Ising model on the three-layer fcc(100) film, with J₁, J₁′, J₁″, J₂, J₂′ and J₃′

The infinite three-layer fcc(100) film consists of the integer points (x, y, z) with x + y + z even and z = 0, 2 (type A) or 1 (type B), with metric R² = x² + y² + z². Each site has a spin σ = ±1, and H = Σ J σᵢσⱼ, counting each pair once, with couplings labelled by symmetry class.

class | R² | example | pairs per site
1 | 2 | (0,0,0) to (1,0,1), A–B | 8/3
1′ | 2 | (0,0,0) to (1,1,0), A–A | 4/3
1″ | 2 | (1,0,1) to (0,1,1), B–B | 2/3
2 | 4 | (0,0,0) to (2,0,0), A–A, Δz = 0 | 4/3
2′ | 4 | (−1,0,1) to (1,0,1), B–B | 2/3
3′ | 6 | (0,0,0) to (1,1,2), A–A | 4/3

Bound the ground-state energy per site, E₀, for (J₁, J₁′, J₁″, J₂, J₂′, J₃′) = (−6, 5, 5, −1, 3, −1), (5, 1, 3, 1, 3, 3), (4, 2, 2, −1, 2, 1) and (−8, 4, 3, 5, 5, −1).

With spatial averages C = ⟨σᵢσⱼ⟩, the energy per site is E = (8/3)J₁C₁ + (4/3)J₁′C₁′ + (2/3)J₁″C₁″ + (4/3)J₂C₂ + (2/3)J₂′C₂′ + (4/3)J₃′C₃′. An inequality that holds in every state of a small cluster can be averaged over all the cluster's symmetry images. That makes it a linear constraint on these moments in any configuration, periodic or not. Below, a, b, c, … are the values on a cluster's sites, in order, and brackets give the classes of their pairs. Each step adds a constraint that the last optimum violates, and minimizes E again. The steps were picked from a wider search, with the final certificate known.

For (−6, 5, 5, −1, 3, −1), E = −16C₁ + (20/3)C₁′ + (10/3)C₁″ − (4/3)C₂ + 2C₂′ − (4/3)C₃′. Term by term, E ≥ −92/3 at the moments (C₁, C₁′, C₁″, C₂, C₂′, C₃′) = (1, −1, −1, 1, −1, 1).
On the equilateral triangle a (0,0,0), b (1,1,0), c (1,0,1) [ac, bc in class 1; ab in 1′], ⟨(a+b−c)²⟩ = 3 − 4C₁ + 2C₁′ ≥ 1, as the sum is odd, so L₁ = 1 − 2C₁ + C₁′ ≥ 0. It was −2 at the last optimum; now linear programming gives E ≥ −52/3 at (1, 1, −1, 1, −1, 1).
On the right triangle a (−1,0,1), b (1,0,1), c (0,1,1) [ac, bc in 1″; ab in 2′], (a+b+c)² ≥ 1 gives L₂ = 1 + 2C₁″ + C₂′ ≥ 0. It was −2; now E ≥ −14 at (1, 1, 0, 1, −1, 1).
On (0,0,0), (1,0,1), (0,1,1) [ab, ac in 1; bc in 1″], (b+c−a)² ≥ 1 gives L₃ = 1 − 2C₁ + C₁″ ≥ 0. It was −1; now E ≥ −38/3 at (1/2, 0, 0, 1, −1, 1).
On (0,0,0), (−1,0,1), (1,0,1) [ab, ac in 1; bc in 2′], (b+c−a)² ≥ 1 gives L₄ = 1 − 2C₁ + C₂′ ≥ 0. It was −1; now E ≥ −12 at (1/3, −1/3, −1/3, 1, −1/3, 1).
On a (0,0,0), b (0,−1,1), c (−1,0,1), d (1,0,1), e (0,1,1) [ab, ac, ad, ae in 1; bc, bd, ce, de in 1″; be, cd in 2′], ⟨(b+c+d+e−a)²⟩ = 5 − 8C₁ + 8C₁″ + 4C₂′ ≥ 1, so L₅ = 1 − 2C₁ + 2C₁″ + C₂′ ≥ 0. It was −2/3; now E ≥ −34/3 at (0, −1, 0, 1, −1, 1).
The certificate is E + 34/3 = (19/3)L₁ + (5/3)L₅ + (1/3)(1 + C₁′) + (4/3)(1 − C₂) + (1/3)(1 + C₂′) + (4/3)(1 − C₃′), in which no term is negative. From above, a search of periodic cells suggests σ = −1 only at (0,0,0), (0,2,0), (1,0,1), (0,1,1), (1,1,2), (1,3,2), with periods (2,2,0), (2,−2,0) (12-site cell). Per cell 16 of 32, 16 of 16, 4 of 8, 0 of 16, 8 of 8 and 0 of 16 pairs are antiparallel, which matches the optimum, so E₀ = −34/3.
Relative to the ordering energy (a uniformly random configuration’s energy minus this one’s), 34/3, the gap went 171%, 53%, 24%, 12%, 5.9%, 0, and dropping one constraint reopens it to 76% (L₁) or 5.9% (L₅). For general couplings the multipliers are (−4J₁ − J₁″)/3 on L₁, J₁″/3 on L₅, (4J₁ + 4J₁′ + J₁″)/3 on (1 + C₁′), −4J₂/3 on (1 − C₂), (2J₂′ − J₁″)/3 on (1 + C₂′) and −4J₃′/3 on (1 − C₃′). Varying J₂′ alone, the proof holds for J₂′ ≥ 5/2. Below 5/2 the structure is beaten by σ = −1 only where 2x + z ≡ 0, 3 mod 4 (6-site cell), with moments (0, −1, −1, 1, 1, 1).

For (5, 1, 3, 1, 3, 3), E = (40/3)C₁ + (4/3)C₁′ + 2C₁″ + (4/3)C₂ + 2C₂′ + 4C₃′. With L₁ to L₅, E ≥ −22 at (−1, −1, 0, −1, −1, −1).
On (0,0,0), (1,0,1), (1,1,2) [ab, bc in 1; ac in 3′], (a+b+c)² ≥ 1 gives L₆ = 1 + 2C₁ + C₃′ ≥ 0. It was −2; now E ≥ −14 at (−1, −1, 0, −1, −1, 1).
On the sites of L₄, (a+b+c)² ≥ 1 gives L₇ = 1 + 2C₁ + C₂′ ≥ 0. It was −2; now E ≥ −12 at (−1, −1, −1, −1, 1, 1).
On the sites of L₃, (a+b+c)² ≥ 1 gives L₈ = 1 + 2C₁ + C₁″ ≥ 0. It was −2; now E ≥ −88/9 at (−1/3, −1, −1/3, −1, −1/3, −1/3).
On (0,0,0), (2,0,0), (1,1,2) [ab in 2; ac, bc in 3′], (a+b+c)² ≥ 1 gives L₉ = 1 + C₂ + 2C₃′ ≥ 0. It was −2/3; now E ≥ −28/3 at (−1/2, −1, 0, −1, 0, 0).
On the sites of L₁, (a+b+c)² ≥ 1 gives L₁₀ = 1 + 2C₁ + C₁′ ≥ 0. It was −1; now E ≥ −8 at (−1/2, 0, 0, −1, 0, 0).
On (0,0,0), (2,0,0), (1,0,1) [ac, bc in 1; ab in 2], (a+b+c)² ≥ 1 gives L₁₁ = 1 + 2C₁ + C₂ ≥ 0. It was −1, but (−1/3, −1/3, −1/3, −1/3, −1/3, −1/3) still reaches −8.
On the sites of L₅, ⟨(a+b+c+d+e)²⟩ = 5 + 8C₁ + 8C₁″ + 4C₂′ ≥ 1, so L₁₂ = 1 + 2C₁ + 2C₁″ + C₂′ ≥ 0. It was −2/3; now E ≥ −22/3 at (−1/3, −1/3, 0, −1/3, −1/3, −1/3).
On a (0,0,0), b (2,0,0), c (1,0,1), d (1,−1,2), e (1,1,2) [ac, bc, cd, ce in 1; ab, de in 2; ad, ae, bd, be in 3′], ⟨(a+b+c+d+e)²⟩ = 5 + 8C₁ + 4C₂ + 8C₃′ ≥ 1, so L₁₃ = 1 + 2C₁ + C₂ + 2C₃′ ≥ 0. It was −2/3; now E ≥ −20/3 at (−1/2, 0, 0, 0, 0, 0).
The certificate is E + 20/3 = 2L₆ + L₇ + (4/3)L₁₀ + (1/3)L₁₁ + L₁₂ + L₁₃. Take σ = −1 only where 2x + y ≡ 0, 1 mod 4 (12-site cell). Per cell 24 of 32, 8 of 16, 4 of 8, 8 of 16, 4 of 8 and 8 of 16 pairs are antiparallel, which matches the optimum, so E₀ = −20/3.
Relative to the ordering energy, 20/3, the gap went 230%, 110%, 80%, 47%, 40%, 20%, 20%, 10%, 0, and dropping one constraint reopens it to 10% (L₆), 15% (L₇), 20% (L₁₀), 6.7% (L₁₂) or 10% (L₁₃). Dropping just L₁₁ costs nothing. The simpler choice of σ = −1 only where y ≡ 0 mod 2 (6-site cell) has moments (0, −1, −1, 1, 1, −1), so the certificate's nonzero terms are L₇ = 2 and L₁₁ = 2, and it lies 2 + (1/3)·2 = 8/3 above the lower bound.

For (4, 2, 2, −1, 2, 1), E = (32/3)C₁ + (8/3)C₁′ + (4/3)C₁″ − (4/3)C₂ + (4/3)C₂′ + (4/3)C₃′. With L₁ to L₁₃, E ≥ −20/3 at (−1/2, 0, 0, 1, 0, 0).
The certificate is E + 20/3 = (4/3)L₆ + (2/3)L₇ + (8/3)L₁₀ + (2/3)L₁₂ + (4/3)(1 − C₂). Take σ = −1 only at (0,0,0), (0,2,0), (1,0,1), (0,1,1), (0,0,2), (0,2,2), with periods (2,2,0), (2,−2,0) (12-site cell). Per cell 16 of 32, 16 of 16, 4 of 8, 0 of 16, 8 of 8 and 16 of 16 pairs are antiparallel, and the moments are (0, −1, 0, 1, −1, −1), so E₀ = −20/3.
Relative to the ordering energy, 20/3, dropping one constraint reopens the gap to 10% (L₆), 20% (L₇), 60% (L₁₀) or 6.7% (L₁₂). The simpler choice of σ = +1 on type A and σ = −1 on type B has moments (−1, 1, 1, 1, 1, 1), so the certificate's nonzero term is L₁₂ = 2, and it lies (2/3)·2 = 4/3 above the lower bound.

For (−8, 4, 3, 5, 5, −1), E = −(64/3)C₁ + (16/3)C₁′ + 2C₁″ + (20/3)C₂ + (10/3)C₂′ − (4/3)C₃′. With L₁ to L₁₃, E ≥ −56/3 at (1, 1, 1, −1, 1, 1).
On the sites of L₁₁, (a+b−c)² ≥ 1 gives L₁₄ = 1 − 2C₁ + C₂ ≥ 0. It was −2; now E ≥ −50/3 at (0, −1, 0, −1, −1, 1).
On the sites of L₉, (a+b−c)² ≥ 1 gives L₁₅ = 1 + C₂ − 2C₃′ ≥ 0. It was −2; now E ≥ −46/3 at (0, −1, 0, −1, −1, 0).
On (0,0,0), (2,0,0), (1,1,0) [ac, bc in 1′; ab in 2], (a+b+c)² ≥ 1 gives L₁₆ = 1 + 2C₁′ + C₂ ≥ 0. It was −2; now E ≥ −38/3 at (1/3, −1/3, 0, −1/3, −1/3, 1/3).
On a (1,−1,0), b (0,0,0), c (2,0,0), d (1,1,0), e (1,0,1) [ae, be, ce, de in 1; ab, ac, bd, cd in 1′; ad, bc in 2], ⟨(a+b+c+d−e)²⟩ = 5 − 8C₁ + 8C₁′ + 4C₂ ≥ 1, so L₁₇ = 1 − 2C₁ + 2C₁′ + C₂ ≥ 0. It was −2/3; now E ≥ −34/3 at (1/2, 0, 0, 0, 0, 1/2).
On a (0,0,0), b (−1,0,1), c (1,0,1), d (0,1,1), e (0,0,2) [ab, ac, ad, be, ce, de in 1; bd, cd in 1″; bc in 2′; ae in a further class 2″, with R² = 4], ⟨(b+c+d−a−e)²⟩ = 5 − 12C₁ + 4C₁″ + 2C₂′ + 2C₂″ ≥ 1, so 2 − 6C₁ + 2C₁″ + C₂′ + C₂″ ≥ 0. On a (1,−1,0), b (0,0,0), c (1,1,0), d (1,0,1), e (0,0,2) [ad, bd, cd, de in 1; ab, bc in 1′; ac in 2; be in 2″; ae, ce in 3′], ⟨(a+b+c−d−e)²⟩ = 5 − 4C₁ + 4C₁′ + 2C₂ − 4C₃′ − 2C₂″ ≥ 1, so 2 − 2C₁ + 2C₁′ + C₂ − 2C₃′ − C₂″ ≥ 0. Adding these two cancels C₂″ and leaves L₁₈ = 4 − 8C₁ + 2C₁′ + 2C₁″ + C₂ + C₂′ − 2C₃′ ≥ 0. It was −1; now E ≥ −98/9 at (1/3, 0, 0, −1/3, −1/3, 1/3).
The certificate is E + 98/9 = (7/3)L₄ + (5/9)L₅ + (34/9)L₁₄ + (2/9)L₁₅ + (20/9)L₁₇ + (4/9)L₁₈. Take σ = −1 only at (0,0,0), (−1,1,0), (1,3,0), (0,−1,1), (−1,0,1), (1,0,1), (0,0,2), (−1,1,2), (0,4,2), with periods (2,−2,0), (3,3,0) (18-site cell). Per cell 16 of 48, 12 of 24, 6 of 12, 16 of 24, 8 of 12 and 8 of 24 pairs are antiparallel, which matches the optimum, so E₀ = −98/9.
Relative to the ordering energy, 98/9, the gap went 71%, 53%, 41%, 16%, 4.1%, 0, and dropping one constraint reopens it to 19% (L₄), 2.6% (L₅), 59% (L₁₄), 4.1% (L₁₅), 12% (L₁₇) or 4.1% (L₁₈). For general couplings the multipliers are (2J₂′ − J₁″)/3 on L₄, (4J₁ + 3J₁″ + 4J₂ + 2J₂′ + 2J₃′)/9 on L₅, (8J₂ + 4J₃′ − 4J₁ − 6J₁′ − 2J₂′)/9 on L₁₄, (4J₁ + 4J₂ + 2J₂′ − 4J₃′)/9 on L₁₅, (4J₁ + 6J₁′ + 4J₂ + 2J₂′ + 2J₃′)/9 on L₁₇ and (−4J₁ − 4J₂ − 2J₂′ − 2J₃′)/9 on L₁₈. Varying J₁″ alone, the proof holds for 4/3 ≤ J₁″ ≤ 10.

The searches whose results were kept took 0.6 s.